Bound states of a waveguide junction with three leads

· A · · · ·
B C D · E →
F G H I J ·
↓ · · ↓ · ·

A to J are unit squares. Each arrow continues its row or column to infinity. With hard walls, bound the eigenvalues λₙ of −∇² below the continuum.

Bounds are rounded outwards (lower ones down, upper ones up). Gaps and binding energies come from the printed numbers.

The leads are 1 wide, so the continuum's edge is π² = 9.869604. Hersch's method gives each shared border its own number p, and adds p∫ψ² over that border to the energy on one side and −p∫ψ² on the other, which changes nothing in total. Each piece then separates into intervals with these Robin coefficients at their ends (∞ at walls), and λ₁ is at least the lowest piece's level. The table gives each interval's two coefficients and its ground state, with rounded constants and coordinates measured within the piece, and adds up the exact levels, each rounded down.

piece | x ends: ground state | y ends: ground state | level ≥
A | (∞, ∞): sin(πx) | (−2.65, ∞): sinh(2.62(1−y)) | 9.86 − 6.88 = 2.98
B | (∞, −0.92): sin(0.486x) | (0.13, ∞): sin(1.65(1−y)) | 0.23 + 2.72 = 2.95
C | (0.92, 0.76): cos(1.21x − 0.65) | (0.1, 2.65): sin(1.22(1−y) + 0.43) | 1.46 + 1.49 = 2.95
D | (−0.76, ∞): sin(0.828(1−x)) | (−0.09, ∞): sin(1.51(1−y)) | 0.68 + 2.28 = 2.96
E | (∞, 2.63): sin(2.40x) | (−1.79, ∞): sinh(1.67(1−y)) | 5.76 − 2.78 = 2.98
F | (∞, −0.3): sin(1.35x) | (2.63, −0.13): sin(1.06y + 0.38) | 1.82 + 1.13 = 2.95
G | (0.3, 0.45): cos(0.837x − 0.34) | (∞, −0.1): sin(1.50y) | 0.70 + 2.26 = 2.96
H | (−0.45, 1.67): sin(0.575(1−x) + 0.33) | (∞, 0.09): sin(1.63y) | 0.33 + 2.64 = 2.97
I | (−1.67, 1.61): cosh(1.67(1−x) + 2.0) | (2.63, ∞): sin(2.40(1−y)) | −2.80 + 5.76 = 2.96
J | (−1.61, ∞): sinh(1.44(1−x)) | (∞, 1.79): sin(2.24y) | −2.07 + 5.03 = 2.96

The leads at E, F and I, with p = −2.63, have π² − 2.63² ≥ 2.95. So λ₁ ≥ 2.95.

Cutting off a lead 1.5 widths down with a Robin wall of coefficient κ leaves a tail that costs at least its threshold minus κ². So λₙ is at least the smaller of that and the cut region's n-th level, which finite elements bound by Lehmann–Goerisch. The same functions, with tails that decay at the rate κ, give upper bounds. Binding is the edge minus the upper bound.

n | κ | lower | upper | binding/edge | gap/binding
1 | 2.59 | 3.15887 | 3.15889 | 68.0% | 0.00030%
2 | 1.92 | 6.18139 | 6.18147 | 37.4% | 0.0022%
3 | 1.509 | 7.59047 | 7.59084 | 23.1% | 0.016%
4 | 1.114 | 8.62720 | 8.62771 | 12.6% | 0.041%
5 | 0.71 | 9.36502 | 9.36526 | 5.11% | 0.048%

Neumann cuts at the arrows' tails leave level 6 at or above 11.39, so exactly five levels lie below the edge. The maps give the trial probabilities in percent (uncertified), with the sign of ψ, or ± where both signs matter.

n = 1, with under 1% in the leads:
 ·  1  ·  ·  ·
 9 34 10  · <1
10 26 10 <1 <1

n = 2, with 2% in the leads:
  ·  <1   ·   ·   ·
−14  ±7 +15   ·  <1
−20  ±8 +26  +7  +1

n = 3, with 12% in the leads:
  ·  −1   ·   ·   ·
 +2  −5  −3   ·  +8
 +6  ±1  ±3 +39 +20

n = 4, with 8% in the leads:
  ·  +7   ·   ·   ·
 +3 +29  ±2   ·  +9
−13  −9 −11  ±1  +8

n = 5, with 35% in the leads:
  ·  −1   ·   ·   ·
 −3  −4  +1   · +28
 +1  +4  ±2 −14  +7